Replacing an exponential by a rational function for an exponential well in three dimensions

(a) A particle in three dimensions has H = −∇² + V with V = −2/r − 20e^(−r) (ħ²/2m = 1). E₀ is its lowest energy. Enclose E₀ using only rational arithmetic for the lower bound.
(b) E₀ is its lowest energy with angular momentum ℓ = 1. The rest is as in (a).
(c) E₀ is its lowest energy with angular momentum ℓ = 2. The rest is as in (a).

Bounds are rounded outwards (lower ones down, upper ones up). Gaps and percentages come from the rounded numbers as printed.

(a) The ground state has no node, so work among radial states. Here ∇²ψ = ψ″ + 2ψ′/r, with weight r².

For real W(r), integrating ‖ψ′ + Wψ‖² by parts gives H = A†A + U, with A = d/dr + W and U = V + div W − W², where div W = W′ + 2W/r (it is enough to treat ψ that vanish near r = 0). As A†A ≥ 0, E₀ ≥ inf U, and a number lies under U if the difference can be written with no negative term. Cutting the series of e^r makes the well deeper, so V may be replaced by a rational function under it.

With V ≥ −2/r − 20/(1 + r) and W = 2(5r + 2)/(3(r + 1)),
  div W − W² = −2(50r³ + 10r² − 43r − 12)/(9r(r + 1)²)
  r(r + 1)²(U + 25/2) = 25r³/18 + 7r²/9 − 35r/18 + 2/3 = (r − 1/2)²(25r/18 + 101/48) + (1/16)(r − 3/2)² ≥ 0
so E₀ ≥ −25/2 = −12.5.

With V ≥ −2/r − 20/(1 + r + r²/2) and W = 2(5r + 1)/(r² + 2r + 2),
  div W − W² = −2(45r³ − 30r − 4)/(r(r² + 2r + 2)²)
  (r² + 2r + 2)²(U + 91/8) = 91r⁴/8 + 87r³/2 − 47r² − 5r + 19/2 = r(r − 2/3)²(91r/8 + 176/3) + (157/6)(r − 3/5)² + 44r/135 + 2/25 ≥ 0
so E₀ ≥ −91/8 > −11.38.

Upper bound. With the true V, ψ = e^(−ar) has ⟨H⟩ = a² − 2a − 20(2a/(2a + 1))³, least near a = 2.29. For a = 7/3, E₀ ≤ 49/9 − 14/3 − 20(14/17)³ < −10.39.

So −11.38 ≤ E₀ ≤ −10.39, a gap of 19% of the kinetic energy (5.25). Numerically (uncertified) E₀ ≈ −10.592. On the same scale the lower bounds −12.50 and −11.38 miss it by 36% and 15%, and the upper by 3.8%.

(b) Writing ψ = rYf(r), with Y a spherical harmonic, makes f a radial function in 5 dimensions, with ∇²f = f″ + 4f′/r and weight r⁴.

For real W(r), integrating ‖f′ + Wf‖² by parts gives H = A†A + U, with A = d/dr + W and U = V + div W − W², where div W = W′ + 4W/r (it is enough to treat f that vanish near r = 0).

With V ≥ −2/r − 20/(1 + r) and W = (5r + 2)/(2(r + 1)),
  div W − W² = −(25r³ − 20r² − 58r − 16)/(4r(r + 1)²)
  r(r + 1)²(U + 63/8) = 13r³/8 − 5r²/4 − 13r/8 + 2 = (r − 1)²(13r/8 + 2) + 3r/4 ≥ 0
so E₀ ≥ −63/8 > −7.88.

With V ≥ −2/r − 20/(1 + r + r²/2) and W = (7r + 5)/(3(r + 1)),
  div W − W² = −(49r³ − 14r² − 125r − 60)/(9r(r + 1)²)
  r(r + 1)²(r² + 2r + 2)(U + 47/8) = 31r⁵/72 + 73r⁴/6 − 55r³/72 − 763r²/36 + 31r/36 + 28/3 = r(r − 1)²(31r²/72 + 469r/36 + 895/36) + (31/2)(r − 24/31)² + 4/93 ≥ 0
so E₀ ≥ −47/8 > −5.88.

With V ≥ −2/r − 20/(1 + r + r²/2 + r³/6) and W = 2,
  div W − W² = −4(r − 2)/r
  r(r³ + 3r² + 6r + 6)(U + 28/5) = 8r⁴/5 + 54r³/5 + 138r²/5 − 372r/5 + 36 = (r − 3/4)²(8r²/5 + 66r/5 + 17/80) + (3703/80)(r − 81/92)² ≥ 0
so E₀ ≥ −28/5 = −5.6.

Upper bound. With the true V, f = e^(−ar) has ⟨H⟩ = a² − a − 20(2a/(2a + 1))⁵, least near a = 2.08. For a = 2, E₀ ≤ 4 − 2 − 20(4/5)⁵ = −2846/625 < −4.55.

So −5.60 ≤ E₀ ≤ −4.55, a gap of 24% of the kinetic energy (4.43). Numerically (uncertified) E₀ ≈ −4.654. On the same scale the lower bounds −7.88, −5.88 and −5.60 miss it by 73%, 28% and 21%, and the upper by 2.3%.

(c) Writing ψ = r²Yf(r), with Y a spherical harmonic, makes f a radial function in 7 dimensions, with ∇²f = f″ + 6f′/r and weight r⁶.

For real W(r), integrating ‖f′ + Wf‖² by parts gives H = A†A + U, with A = d/dr + W and U = V + div W − W², where div W = W′ + 6W/r (it is enough to treat f that vanish near r = 0).

With V ≥ −2/r − 20/(1 + r) and W = 2,
  div W − W² = −4(r − 3)/r
  r(r + 1)(U + 23/4) = 7r²/4 − 33r/4 + 10 = (7/4)(r − 33/14)² + 31/112 ≥ 0
so E₀ ≥ −23/4 = −5.75.

With V ≥ −2/r − 20/(1 + r + r²/2) and W = 5/3,
  div W − W² = −5(5r − 18)/(9r)
  r(r² + 2r + 2)(U + 3) = 2r³/9 + 76r²/9 − 212r/9 + 16 = (r − 4/3)²(2r/9 + 9) + r²/27 + 4r/81 ≥ 0
so E₀ ≥ −3.

With V ≥ −2/r − 20/(1 + r + r²/2 + r³/6) and W = 8/5,
  div W − W² = −16(4r − 15)/(25r)
  r(r³ + 3r² + 6r + 6)(U + 64/25) = 38r³/5 + 114r²/5 − 372r/5 + 228/5 = (38/5)r(r − 1)² + 38(r − 41/38)² + 259/190 ≥ 0
so E₀ ≥ −64/25 = −2.56.

Upper bound. With the true V, f = e^(−ar) has ⟨H⟩ = a² − 2a/3 − 20(2a/(2a + 1))⁷, least near a = 1.84. For a = 7/4, E₀ ≤ 49/16 − 7/6 − 20(7/9)⁷ < −1.547.

So −2.560 ≤ E₀ ≤ −1.547, a gap of 29% of the kinetic energy (3.45). Numerically (uncertified) E₀ ≈ −1.5734. On the same scale the lower bounds −5.750, −3.000 and −2.560 miss it by 121%, 41% and 29%, and the upper by 0.77%.